Frustrating spins 1/2 and 3/2 on a triangulated polyhedron with 10 vertices

Sites 1, 2, 3, 6, 7, 8, 10 have spin s = 1/2; sites 4, 5, 9 have spin s = 3/2. H = Σ J Sᵢ·Sⱼ over 24 bonds:
J = 1 on 1–5, 2–9, 3–4, 3–5, 3–9, 4–8, 5–6, 5–7, 5–8, 6–9, 8–9, 9–10
J = x on 1–2, 1–3, 1–6, 2–3, 2–6, 4–5, 4–9, 6–7, 6–10, 7–8, 7–10, 8–10
As x rises from 0, bound the first point x* at which the ground state's total spin changes.

Bounds are rounded outwards (lower ones down, upper ones up), and the intercepts and slopes of the states' lines are rounded up. Percentages come from the printed bounds.

Write H = A + xB. For x ≤ 0, Lieb–Mattis applies to the sublattices {1,2,3,6,7,8,10} and {4,5,9}, of spins 7×1/2 = 7/2 and 3×3/2 = 9/2, so S = 1. Let E be the lowest energy with S = 1, and F that of the other 8 sectors. Certified diagonalization (0.1 s) gives, at x = 0:
S | multiplets | energy ≥ | slope ⟨B⟩ ≤
0 | 104 | −10.286 | 1.963
1 | 270 | −11.733 | 6.007
2 | 334 | −10.967 | 5.573
3 | 294 | −9.713 | 5.259
4 | 198 | −7.843 | 5.244
The 4 sectors left out have energy ≥ −5.360.

Split B into solvable pieces, with S(…) summing spins:
  S₆·S(1,2,7,10) ≥ −(1/2)×(2 + 1) = −1.5
  0.5 S(1,2,3)² ≥ 0.5×(1/2)×(3/2) = 0.375; likewise S(7,8,10)²
  S₄·S(5,9) ≥ −(3/2)×(3 + 1) = −6
Subtract the squares' s(s+1) terms, 3×0.75 = 2.25. So B ≥ −1.5 + 2×0.375 − 6 − 2.25 = −9. By Weyl, F ≥ −10.967 − 9x while E's state at x = 0 gives E ≤ −11.732 + 6.007x, so x* ≥ 0.765/15.007 ≥ 0.0509.

E and F are concave, so they lie above their chords and below their states' lines ⟨A⟩ + x⟨B⟩. The spin holds while one of E's lines is under F's chords, and has changed once one of F's lines is under E's chords. A coarse scan first finds the spin changed at x = 1, so start there.
x = 1: E ≥ −11.899 with line −6.639 − 5.258x, and F ≥ −12.364 (S = 0) with line −4.986 − 7.377x.
  −11.732 + 6.007x minus F's chord is −0.765 at 0 and 6.639 at 1, so x* ≥ 1×0.765/7.404 ≥ 0.10.
  −4.986 − 7.377x minus E's chord is 6.747 at 0 and −0.464 at 1, so x* ≤ 1×6.747/7.211 ≤ 0.94.
x = 0.5: E ≥ −10.129 with line −9.693 − 0.87x, and F ≥ −9.749 (S = 2) with line −8.941 − 1.613x.
  −11.732 + 6.007x minus F's chord is −0.765 at 0 and 1.0205 at 0.5, so x* ≥ 0.5×0.765/1.7855 ≥ 0.21.
  −4.986 − 7.377x minus E's chord is 1.4545 at 0.5 and −0.464 at 1, so x* ≤ 0.5 + 0.5×1.4545/1.9185 ≤ 0.88.
x = 0.4: E ≥ −10.107 with line −10.317 + 0.53x, and F ≥ −9.645 (S = 2) with line −9.511 − 0.332x.
  [0, 0.4] is safe: at worst, where two of E's lines meet at 1.415/5.477, −10.180 < −10.114.
  [0.4, 0.5] is safe: at worst, at 0.5, −10.128 < −9.749.
  −9.693 − 0.87x minus F's chord is −0.379 at 0.5 and 1.801 at 1, so x* ≥ 0.5 + 0.5×0.379/2.18 ≥ 0.58.
x = 0.7: E ≥ −10.503 with line −8.513 − 2.841x, and F ≥ −10.53 (S = 0) with line −7.414 − 4.449x.
  −8.513 − 2.841x minus F's chord is −0.1845 at 0.5 and 0.0283 at 0.7, so x* ≥ 0.5 + 0.2×0.1845/0.2128 ≥ 0.673.
  −7.414 − 4.449x minus E's chord is 0.4905 at 0.5 and −0.0253 at 0.7, so x* ≤ 0.5 + 0.2×0.4905/0.5158 ≤ 0.691.
x = 0.68: E ≥ −10.4479 with line −8.6504 − 2.6433x, and F ≥ −10.4409 (S = 0) with line −7.4666 − 4.3736x.
  [0.5, 0.68] is safe: at worst, at 0.68, −10.447 < −10.441.
  −8.6504 − 2.6433x minus F's chord is −0.006944 at 0.68 and 0.02929 at 0.7, so x* ≥ 0.68 + 0.02×0.006944/0.036234 ≥ 0.6838.
  −7.4666 − 4.3736x minus E's chord is 0.007252 at 0.68 and −0.02512 at 0.7, so x* ≤ 0.68 + 0.02×0.007252/0.032372 ≤ 0.6845.

So 0.6838 ≤ x* ≤ 0.6845. The width is 0.10% of the lower end, and Weyl's bound reached 7.4% of that end. To first order in x, S = 0 would cross at (−10.286 + 11.733)/(6.007 − 1.963) ≈ 0.358. Classical spins start to cant near 0.216. Further diagonalization finds a ground state with S = 0 at x = 0.686, 1, 1.5 and 2; S = 1 at x = 3, 5 and 10.